Where Temple's bound loses for ¹Σg⁺, ³Σu⁺ and ¹Σu⁺ in Li₂⁴⁺ beside two charges −1/2 (line, R = 0.8 bohr)

Two electrons move in the continuum around fixed point charges: Li(1), X(1), X(2) and Li(2) lie on a line in that order, with spacing R, where R = 0.8. In atomic units Ĥ = h₁ + h₂ + 1/r₁₂, with h = −∇²/2 − 3/r_Li(1) + (1/2)/r_X(1) + (1/2)/r_X(2) − 3/r_Li(2). Energies omit the Coulomb energy among the centres, −2·(3/2)/0.8 + (1/4)/0.8 − 2·(3/2)/1.6 + 9/2.4 = −1.5625. The point group is D∞h, of whose rotations about the z axis only multiples of 45° are used to sort the states. In each of the sectors ¹Σg⁺ (totally symmetric), ³Σu⁺ (transforming like z) and ¹Σu⁺, the levels are E₀ ≤ E₁ ≤ …, with each multiplet counted once. How is a trial function's residual spread over kinetic energy, and what does weighting it gain?

Bounds are rounded outwards (lower ones and ρ down, upper ones up), and gaps and percentages come from the printed numbers. Gaps, w and w·m are rounded up, and shares of ‖r‖² down.

Certified lower bounds on the levels of h include −4.859 (1σg), −4.813 (1σu), −1.835 (2σg) and −1.508 (2σu). Their sums bound the levels of Ĥ, as the repulsion is positive. Bazley's projection, 1/r₁₂ ≥ (Q r₁₂ Q)⁻¹ with Q spanned by the pairs of 35 orbitals, restores part of it:

sector | some low configurations without repulsion | Bazley's E₀ ≥ | Bazley's E₁ ≥
¹Σg⁺ | (1σg)² −9.718, (1σu)² −9.626, 1σg 2σg −6.694 | −9.265 | −8.128
³Σu⁺ | 1σg 1σu −9.672, 1σu 2σg −6.648, 1σg 2σu −6.367 | −9.263 | −6.147
¹Σu⁺ | 1σg 1σu −9.672, 1σu 2σg −6.648, 1σg 2σu −6.367 | −8.131 | −6.126

For a normalized ψ of K symmetrized correlated Gaussians, λ = ⟨Ĥ⟩ is an upper bound and r = (Ĥ − λ)ψ is the residual. If λ < ρ ≤ E₁, then (Ĥ − E₀)(Ĥ − ρ) ≥ 0, which gives Temple's E₀ ≥ λ − ‖r‖²/(ρ − λ). Even with half its kinetic energy, h is certified to stay above −11.3. So with T the electrons' kinetic energy and any s > 0, Ĥ + c ≥ (T + s)/2 for c = 22.6 + s/2. Dividing the product by Ĥ + c discounts the residual's short wavelengths, and gives the weighted bound E₀ ≥ λ − μ(ρ + c)/(ρ − λ) for a certified μ ≥ 2⟨r|(T + s)⁻¹|r⟩. Both norms are rounded up far enough to cover the rounding of λ.

Both norms come from m(t) = ⟨r|exp(−tT)|r⟩, in which kinetic energies above about 1/t are damped: ‖r‖² = m(0), and μ must be at least 2∫exp(−st)m(t)dt over t > 0. That integrand is convex, so trapezoids overestimate it, and any μ ≥ Σ w·m will do. The weight w is exp(−st) times the lengths of the intervals beside t, with 2/s for the unbounded one. Each sector's first table has m for several bases, and that sum for the largest, all rounded up. Its second compares some smaller bases' gaps with their error, estimated by the height δ of their λ above the best one.

¹Σg⁺ has ρ = −8.128, s = 5 and c = 25.1:

t | m, K = 8 | m, K = 32 | m, K = 128 | w | w·m
0 | 13.9 | 2.34 | 0.415 | 2.00×10⁻⁷ | 8.30×10⁻⁸
2×10⁻⁷ | not computed | not computed | 0.0590 | 1.00×10⁻⁶ | 5.90×10⁻⁸
1×10⁻⁶ | not computed | not computed | 0.00942 | 4.80×10⁻⁶ | 4.53×10⁻⁸
5×10⁻⁶ | not computed | 0.490 | 0.00263 | 1.90×10⁻⁵ | 5.00×10⁻⁸
2×10⁻⁵ | not computed | 0.169 | 0.00104 | 9.50×10⁻⁵ | 9.88×10⁻⁸
0.0001 | 4.51 | 0.0582 | 0.000295 | 0.000480 | 1.42×10⁻⁷
0.0005 | 1.14 | 0.0184 | 9.11×10⁻⁵ | 0.00190 | 1.74×10⁻⁷
0.002 | 0.303 | 0.00585 | 3.19×10⁻⁵ | 0.00941 | 3.01×10⁻⁷
0.01 | 0.0601 | 0.00136 | 6.78×10⁻⁶ | 0.0457 | 3.10×10⁻⁷
0.05 | 0.00973 | 0.000198 | 7.53×10⁻⁷ | 0.148 | 1.12×10⁻⁷
0.2 | 0.00182 | 2.44×10⁻⁵ | 6.80×10⁻⁸ | 0.203 | 1.39×10⁻⁸

The sum is at most 1.39×10⁻⁶. With μ = 1.39×10⁻⁶ and λ = −9.2596492 the gap is 1.39×10⁻⁶·16.972/1.1316492 ≤ 0.0000209, against Temple's 0.415/1.1316492 ≤ 0.367. So E₀ ∈ [−9.2596701, −9.2596492].

K | λ | δ | ‖r‖² | μ | Temple gap/δ | weighted gap/δ
1 | −8.390 | 0.870 | 49.6 | 1.52 | 218 | 113
2 | −9.054 | 0.206 | 43.5 | 0.440 | 228 | 39
4 | −9.209 | 0.0506 | 29.1 | 0.115 | 532 | 36
16 | −9.2586 | 0.00105 | 6.55 | 0.00259 | 5518 | 37

³Σu⁺ has ρ = −6.147, s = 5 and c = 25.1:

t | m, K = 8 | m, K = 32 | m, K = 128 | w | w·m
0 | 13.9 | 2.10 | 0.392 | 2.00×10⁻⁷ | 7.84×10⁻⁸
2×10⁻⁷ | not computed | not computed | 0.0484 | 1.00×10⁻⁶ | 4.84×10⁻⁸
1×10⁻⁶ | not computed | not computed | 0.00602 | 4.80×10⁻⁶ | 2.89×10⁻⁸
5×10⁻⁶ | not computed | 0.339 | 0.00109 | 1.90×10⁻⁵ | 2.08×10⁻⁸
2×10⁻⁵ | not computed | 0.0973 | 0.000359 | 9.50×10⁻⁵ | 3.42×10⁻⁸
0.0001 | 4.46 | 0.0330 | 0.000115 | 0.000480 | 5.52×10⁻⁸
0.0005 | 1.11 | 0.0109 | 4.06×10⁻⁵ | 0.00190 | 7.72×10⁻⁸
0.002 | 0.295 | 0.00294 | 1.51×10⁻⁵ | 0.00941 | 1.43×10⁻⁷
0.01 | 0.0581 | 0.000654 | 3.36×10⁻⁶ | 0.0457 | 1.54×10⁻⁷
0.05 | 0.00900 | 0.000104 | 3.70×10⁻⁷ | 0.148 | 5.48×10⁻⁸
0.2 | 0.00155 | 1.63×10⁻⁵ | 3.47×10⁻⁸ | 0.203 | 7.05×10⁻⁹

The sum is at most 7.02×10⁻⁷. With μ = 7.02×10⁻⁷ and λ = −9.25771164 the gap is 7.02×10⁻⁷·18.953/3.11071164 ≤ 0.00000428, against Temple's 0.392/3.11071164 ≤ 0.127. So E₀ ∈ [−9.25771592, −9.25771164].

K | λ | δ | ‖r‖² | μ | Temple gap/δ | weighted gap/δ
2 | −9.053 | 0.205 | 43.5 | 0.439 | 73 | 14
4 | −9.208 | 0.0497 | 29.1 | 0.114 | 191 | 14
8 | −9.2527 | 0.00501 | 13.9 | 0.0128 | 893 | 16
16 | −9.25717 | 0.000542 | 5.96 | 0.00140 | 3536 | 16
32 | −9.257659 | 5.26×10⁻⁵ | 2.10 | 0.000139 | 12835 | 16

¹Σu⁺ has ρ = −6.126, s = 5 and c = 25.1:

t | m, K = 16 | m, K = 64 | m, K = 256 | w | w·m
0 | 5.63 | 0.865 | 0.294 | 2.00×10⁻⁷ | 5.88×10⁻⁸
2×10⁻⁷ | not computed | not computed | 0.0333 | 1.00×10⁻⁶ | 3.33×10⁻⁸
1×10⁻⁶ | not computed | not computed | 0.00539 | 4.80×10⁻⁶ | 2.59×10⁻⁸
5×10⁻⁶ | not computed | 0.0746 | 0.00127 | 1.90×10⁻⁵ | 2.42×10⁻⁸
2×10⁻⁵ | 2.06 | 0.0356 | 0.000518 | 9.50×10⁻⁵ | 4.93×10⁻⁸
0.0001 | 0.676 | 0.0128 | 0.000184 | 0.000480 | 8.84×10⁻⁸
0.0005 | 0.220 | 0.00433 | 6.03×10⁻⁵ | 0.00190 | 1.15×10⁻⁷
0.002 | 0.0778 | 0.00136 | 2.17×10⁻⁵ | 0.00941 | 2.05×10⁻⁷
0.01 | 0.0199 | 0.000284 | 4.31×10⁻⁶ | 0.0457 | 1.97×10⁻⁷
0.05 | 0.00383 | 3.77×10⁻⁵ | 5.49×10⁻⁷ | 0.148 | 8.13×10⁻⁸
0.2 | 0.000645 | 3.85×10⁻⁶ | 5.70×10⁻⁸ | 0.203 | 1.16×10⁻⁸

The sum is at most 8.90×10⁻⁷. With μ = 8.90×10⁻⁷ and λ = −7.97709007 the gap is 8.90×10⁻⁷·18.974/1.85109007 ≤ 0.00000913, against Temple's 0.294/1.85109007 ≤ 0.159. So E₀ ∈ [−7.97709920, −7.97709007].

K | λ | δ | ‖r‖² | μ | Temple gap/δ | weighted gap/δ
4 | −7.924 | 0.0531 | 23.0 | 0.118 | 241 | 23
8 | −7.965 | 0.0121 | 13.5 | 0.0272 | 607 | 23
16 | −7.9754 | 0.00169 | 5.63 | 0.00340 | 1801 | 21
32 | −7.97682 | 0.000270 | 2.89 | 0.000686 | 5783 | 26
64 | −7.977069 | 2.11×10⁻⁵ | 0.865 | 5.57×10⁻⁵ | 22147 | 27

At most 2.72 m(t) of ‖r‖² can lie at kinetic energies T < 1/t, so the rest lies higher. That share is shown for the largest basis, using a lower bound on its ‖r‖². The table also gives the factors by which the error and the two norms fall as K grows, and the enclosure's width relative to the ionization energy (the ion's ground energy, from a separate trial function, less this level's upper bound: −4.857 + 9.259 = 4.402 for ¹Σg⁺, −4.857 + 9.257 = 4.400 for ³Σu⁺, −4.857 + 7.977 = 3.120 for ¹Σu⁺).

sector | share of ‖r‖² | K | δ falls by | μ by | ‖r‖² by | width | seconds for the largest basis
¹Σg⁺ | 1 − 2.72·0.00942/0.414 ≥ 93% at T > 1000000 | 2 → 16 | 196 | 170 | 6.6 | 0.00047% | 19
³Σu⁺ | 1 − 2.72·0.00602/0.391 ≥ 95% at T > 1000000 | 8 → 32 | 95 | 92 | 6.6 | 0.000097% | 20
¹Σu⁺ | 1 − 2.72·0.00539/0.293 ≥ 94% at T > 1000000 | 16 → 64 | 80 | 61 | 6.5 | 0.00029% | 88